A Landau-level droplet of twelve bosons at L = 27 with Coulomb repulsion: bounds from smaller clusters

Twelve bosons in the plane are restricted to one Landau level, with orbitals of angular momentum 0, 1, 2, … and total angular momentum L = 27, which leaves 2,503 states. A pair of relative angular momentum m (even) has the energy V_m = (2m − 1)!!/(2m)!!, which is 1/r in the lowest level, scaled. Bound the least interaction energy E.

Bounds are rounded outwards (lower ones down, upper ones up), the certificate's constant down, and the first term of each S(x) up. Gaps come from the printed numbers.

The energy is Σ V_m n_m, where n_m ≥ 0 is the mean number of pairs with that m, so conditions on the n_m bound it from below. The m of the 66 pairs sum to 12/2 times the part of L that isn't in the centre of mass, so Σ m n_m ≤ 12·27/2 = 162, a mean m ≤ 27/11. The optimum, on the convex hull of V_m, is n₂ = 51 and n₄ = 15, with V₂ = 3/8 and V₄ = 35/128, so E ≥ 51·(3/8) + 15·(35/128) → 23.22.

The guiding-centre structure factor at wave number √x is a mean square. Averaged over directions, that says S(x) = 6 exp(x/2) + Σ n_m L_m(x) ≥ 0, with Laguerre's L_m. With the first term rounded up, that optimum has S(1.2) ≈ 10.94 + 51·(−0.680) + 15·(−0.546) ≈ −31.9. Imposing it at 19 points up to x = 5 gives 31.42, at n₀ ≈ 14.16, n₂ ≈ 37.25 and n₆ ≈ 14.58 (rounded afterwards). The rounded certificate is V_m ≥ 0.7286 − 0.085 m + 0.27 L_m(1.2) for m = 0, 2, …, 26, so E ≥ 66·0.7286 − 0.085·162 − 0.27·10.94 ≥ 31.36. The unrounded certificate, which isn't printed, proves the stronger 31.42.

Clusters give another bound. Let e_k(M) be the least energy of k particles with angular momentum M. Any k of the twelve have the same energy per pair as the whole, and a mean internal M ≤ 27(k − 1)/11, so the lower convex hull of e_k over all M ≤ 27 bounds that energy. Only M near the mean are listed, but the hull also takes in the others, bounded by diagonalization or by the hull for k − 1.
k = 3, mean M ≤ 54/11: for M = 0 to 9, e₃ ≥ 3, 3, 2.0625, 1.5937, 1.5937, 1.5395, 0.9897, 0.9897, 0.9259, 0.8102. The one internal state at M = 3 has (3 V₀ + 9 V₂)/4. The hull rests on M = 3 and 6, so E ≥ (66/3)·[(4/11)·1.5937 + (7/11)·0.9897] ≥ 26.60.
k = 4, mean M ≤ 81/11: for M = 3 to 12, e₄ ≥ 4.1249, 3.4999, 3.4999, 2.9901, 2.8753, 2.4446, 2.4446, 2.3707, 2.3125, 1.8092. The hull rests on M = 4 and 8, so E ≥ (66/6)·[(7/44)·3.4999 + (37/44)·2.4446] ≥ 28.73.
k = 5, mean M ≤ 108/11: for M = 5 to 14, e₅ ≥ 6.0937, 6.0172, 5.738, 5.028, 4.8664, 4.5121, 4.5121, 4.048, 4.0299, 3.8939. The hull rests on M = 8 and 10, so E ≥ (66/10)·[(1/11)·5.028 + (10/11)·4.5121] ≥ 30.08.
k = 6, mean M ≤ 135/11: for M = 8 to 17, e₆ ≥ 8.6885, 8.2104, 7.7166, 7.596, 7.0676, 7.0676, 6.632, 6.2516, 6.1645, 6.0656. The hull rests on M = 12 and 15, so E ≥ (66/15)·[(10/11)·7.0676 + (1/11)·6.2516] ≥ 30.77.
k = 7, mean M ≤ 162/11: for M = 10 to 19, e₇ ≥ 11.9225, 11.4976, 10.9796, 10.8929, 10.2357, 9.9086, 9.8087, 9.428, 8.977, 8.8629. The hull rests on M = 14 and 15, so E ≥ (66/21)·[(3/11)·10.2357 + (8/11)·9.9086] ≥ 31.42.
k = 8, mean M ≤ 189/11: for M = 13 to 22, e₈ ≥ 15.4703, 14.7701, 14.5257, 13.9843, 13.729, 13.1676, 13.0999, 12.5822, 12.2357, 12.1084. The hull rests on M = 14 and 18, so E ≥ (66/28)·[(9/44)·14.7701 + (35/44)·13.1676] ≥ 31.81.

From above, the best single configuration, in the orbitals 0³ 3⁹ (exponents are occupations), has n₀, n₂, …, n₁₄ ≈ 21.00, 27.00, 6.75, 11.25, 0, 0, 0, 0 and, from all its unrounded n_m, E ≤ 35.51. Diagonalization gives 16.73, 31.16, 6.55, 9.65, 1.81, 0.10, 0.01, 0.0003 and E ≤ 32.76.
bound | largest matrix | E ≥ | gap/32.76 | time
pairs | 1 | 23.22 | 29% | –
pairs and S(x) | 1 | 31.42 | 4.1% | 4 ms
k = 3 | 12 | 26.60 | 19% | 10 ms
k = 4 | 34 | 28.73 | 12% | 10 ms
k = 5 | 84 | 30.08 | 8.2% | 20 ms
k = 6 | 454 | 30.77 | 6.1% | 0.1 s
k = 7 | 1175 | 31.42 | 4.1% | 1 s
k = 8 | 638 | 31.81 | 2.9% | 0.2 s

For L = 24 to 29, the best of these methods, rerun at each L, put E in [33.61, 34.57], [33.01, 34.15], [32.41, 33.40], [31.81, 32.76], [31.20, 32.47], [30.70, 31.94].